Proving the ground-state spin of a dimer of face-sharing t₂g ions with three electrons as the hopping varies

The cluster has six orbitals and three electrons, with model parameters in eV:
- ions A and B: orbitals a, e and e′ at ε = 0; U = 1.5, J = 0.3
Each atom has Σ εᵢnᵢ + U Σ nᵢ↑nᵢ↓, plus Kanamori's (U − 5J/2)nᵢnⱼ − 2J Sᵢ·Sⱼ + J(c†ᵢ↑c†ᵢ↓cⱼ↓cⱼ↑ + h.c.) for each pair of its orbitals. The hopping −t Σσ (c†ᵢσ cⱼσ + h.c.) has t = 1 for A(a)–B(a); t = −0.25 for A(e)–B(e) and A(e′)–B(e′).

Let H(λ) be this Hamiltonian with every hopping multiplied by λ. E(S) is the finite model's lowest energy with three electrons and total spin S. Which spin is lowest at each point of 0.2 ≤ λ ≤ 0.8?

Lower bounds are rounded down, intervals where the spin is proved are rounded inwards, and those that contain a crossing outwards. Percentages come from the printed intervals.

Values on a grid prove nothing in between, but each E is a minimum of functions linear in λ, and so is concave. It therefore lies above the chord through any two lower bounds, between their points, and below the straight line ⟨H(λ)⟩ of any one trial state, whose slope is that state's hopping energy per unit λ. The lower bounds below come from verified Cholesky factorizations (the numbers of multiplets are 70 for S = 1/2 and 20 for S = 3/2; 0.04 s in all), and the lines from the lowest state at each point, rounded upwards.

λ | E(1/2) ≥ | line above E(1/2) | E(3/2) ≥ | line above E(3/2)
0.2 | 0.4547 | 0.6344 − 0.8982λ | 0.3651 | 0.6111 − 1.2295λ
0.5 | 0.0065 | 0.9065 − 1.7998λ | −0.0219 | 0.6478 − 1.3393λ
0.56 | −0.1033 | 0.9382 − 1.8596λ | −0.1027 | 0.6557 − 1.3541λ
0.8 | −0.5698 | 1.0378 − 2.0093λ | −0.4335 | 0.6853 − 1.3982λ

The lines above E(3/2) from λ = 0.2 and 0.5 meet at λ ≈ 0.334244, at a height of 0.2001. The rival chord, under E(1/2), is at 0.2541 there and clears both ends too, so S = 3/2 on that whole interval. Between λ = 0.5 and 0.56, the chord under E(1/2) minus the line 0.6478 − 1.3393λ above E(3/2) goes from 0.02835 to −0.001092, which gives S = 3/2 from 0.5 up to 0.557. Between λ = 0.8 and 0.56, the chord under E(3/2) minus the line 1.0378 − 2.0093λ above E(1/2) goes from 0.13614 to −0.015292, which gives S = 1/2 from 0.8 down to 0.585. The points were chosen one at a time, each near the middle of a long stretch that was still open. Using every interval's chords and the lines from its two ends, they decide this much:

point added | proved | share of the range left open
0.2 and 0.8 | S = 3/2 on (0.2, 0.387); S = 1/2 on (0.6, 0.8) | 36%
0.5 | S = 3/2 on (0.2, 0.548); S = 1/2 on (0.567, 0.8) | 3.2%
0.56 | S = 3/2 on (0.2, 0.5585); S = 1/2 on (0.5591, 0.8) | 0.10%

The quartet and the doublet cross somewhere in 0.5585 ≤ λ ≤ 0.5591. At λ = 0.56 their lines' slopes are −1.3541 and −1.8596, so raising λ favours the doublet.